Free energy of the hard-core lattice gas on the Lieb lattice

The infinite Lieb lattice has sites A, B and C in each cell (x,y). The bonds are A–B, A–B(−1,0), A–C, A–C(0,−1) and their translates, where a bare letter means cell 0. Each site holds n = 0 or 1 particles. The Boltzmann weight has a factor (1 − nᵢnⱼ) for each bond and 4^nᵢ for each site. Z sums these weights on a box of N sites with free boundaries. Bound p = lim (ln Z)/N, which is −βf per site.

Bounds are rounded outwards (lower ones down, upper ones up). Gaps and percentages come from the printed numbers.

Give the states 0, 1 independent probabilities (1, 0) on A; (1/5, 4/5) on B and C, which breaks no exclusion. By Gibbs–Bogoliubov, p is at least any state's entropy plus its mean log weight, here 0.3336 + (8/15) ln 4, so p ≥ 1.0729.

Order the sites by y, then x, then letter, and write the weight as a product of one factor W per site, which depends on that site and on a few earlier ones, its shield. Summing over the last site turns its W into a number R(shield), and so on backwards, so each site multiplies Z by between min R and max R. Moving a positive factor from some sites in one W to their translates in another leaves p unchanged, and can make R more even. Each site is numbered 0, and its shield 1, 2, … is the first k of its list, but always includes those before the semicolon, with which it interacts.
A: B(−1,0), C(0,−1); C(1,−1), C(−1,0), C(2,−1), C(−2,0), C(3,−1), C(−3,0)
B: A; C(1,−1), C(2,−1), C(3,−1), C(−1,0), C(4,−1), C(−2,0), C(5,−1)
C: A; C(−1,0), C(−2,0), B, C(1,−1), C(2,−1), C(−3,0), C(3,−1)
States that break an exclusion within the shield cannot occur, and are left out.

With nothing moved, only the sites that interact with site 0 matter.
A: W = (1 − n₀n₁)(1 − n₀n₂) · 4^n₀, so R(00) = 1 + 4 = 5, R(01) = R(10) = R(11) = 1.
B: W = (1 − n₀n₁) · 4^n₀, so R(0) = 1 + 4 = 5, R(1) = 1.
C: W = (1 − n₀n₁) · 4^n₀, so R(0) = 1 + 4 = 5, R(1) = 1.
Hence 1 × 1 × 1 ≤ e^(3p) ≤ 5 × 5 × 5, and 0.000 ≤ p ≤ 1.610.

At k = 1, move factors from 1 of A to 0 of B; 2 of A to 0 of C; 1 of B to 0 of A and 1 of C to 0 of A.
A: W = (1 − n₀n₁)(1 − n₀n₂) · 4^n₀ · (12/11)^(n₁ + n₂) · (3/14)^(2n₀), so R(00) = 1 + 9/49 = 58/49, R(01) = R(10) = 12/11, R(11) = 144/121.
B: W = (1 − n₀n₁) · 4^n₀ · (11/12)^n₀ · (14/3)^n₁, and R = 1 + 11/3 = 14/3 always.
C: W = (1 − n₀n₁) · 4^n₀ · (11/12)^n₀ · (14/3)^n₁, and R = 1 + 11/3 = 14/3 always.
Hence 12/11 × 14/3 × 14/3 ≤ e^(3p) ≤ 144/121 × 14/3 × 14/3, and 1.055 ≤ p ≤ 1.085.

At k = 3, move factors from 1 of A to 0 of B; 2 of A to 0 of C; 1 of B to 0 of A; 2 of B to 0 of C; 1 of C to 0 of A; 1,2 of A to 0,2 of B and 1,2 of B to 0,3 of A.
A: W = (1 − n₀n₁)(1 − n₀n₂) · 4^n₀ · (76/65)^(n₁ + n₂) · (7/31)^n₀ · (11/53)^n₀ · (20/23)^(n₁n₂) · (26/29)^(n₀n₃), so R(000) = 1 + 0.1875 = 1.1875, R(001) = 1 + 0.1681 = 1.1681, R(110) = R(111) = 1.1888, and otherwise R = 1.1692.
B: W = (1 − n₀n₁) · 4^n₀ · (65/76)^n₀ · (31/7)^n₁ · (26/29)^(−n₁n₂ + n₂) · (23/20)^(n₀n₂), so R(000) = R(001) = 1 + 3.4211 = 4.4211, R(010) = R(011) = 0.8966 + 3.5272 = 4.4238, and otherwise R = 4.4286.
C: W = (1 − n₀n₁) · 4^n₀ · (65/76)^n₀ · (29/26)^n₀ · (53/11)^n₁, so R(100) = R(101) = R(110) = R(111) = 53/11, and otherwise R = 183/38.
Hence, rounding outwards, 1.1680 × 4.4210 × 183/38 ≤ e^(3p) ≤ 1.1888 × 4.4286 × 53/11, and 1.0711 ≤ p ≤ 1.0779.

Next, arbitrary moved factors are optimized for each side separately, the lower one by a local search. The upper bound is then the Markov entropy decomposition, which replaces the entropy per site by that of a site given its shield. Gaps are relative to Δ ≈ 1.08, the midpoint of the best bounds.
k | shield states | p ≥ | p ≤ | gap/Δ | time
1 | 8 | 1.072 | 1.085 | 1.2% | 0.1 s
2 | 12 | 1.07514 | 1.07547 | 0.031% | 0.2 s
3 | 24 | 1.075198 | 1.075216 | 0.0017% | 0.2 s
4 | 44 | 1.075198 | 1.075216 | 0.0017% | 0.1 s
6 | 176 | 1.07520212 | 1.07520236 | 2.2×10⁻⁵% | 0.3 s
8 | 704 | 1.075202165 | 1.075202172 | 6.5×10⁻⁷% | 1 s

The table's lower bounds first beat the product state's at k = 2. The Bethe approximation, 1.07520200, lies 1.5×10⁻⁵% of Δ below the best lower bound. At k = 6, the upper bound is 1.610 with nothing moved, 1.08454 with one-site factors, 1.075438 with pairs, 1.07520839 with triples and 1.07520236 with four-site factors, as with all factors.

The local distribution that attains the k = 8 upper bound has, uncertified, ⟨nᵢ⟩ = 0.528, against 0.533 in the product state. With the weight 4^(nᵢ) changed to w^(nᵢ), the bounds on p are these.
w | product state ≥ | k = 6 ≥ | k = 6 ≤
5/3 | 0.653 | 0.6660421 | 0.6660489
5/2 | 0.835 | 0.8411944 | 0.8411965
3 | 0.924 | 0.92838013 | 0.92838107
4 | 1.072 | 1.07520212 | 1.07520236
5 | 1.194 | 1.19584216 | 1.19584224
6 | 1.297 | 1.29813142 | 1.29813146
10 | 1.598 | 1.59882761 | 1.59882762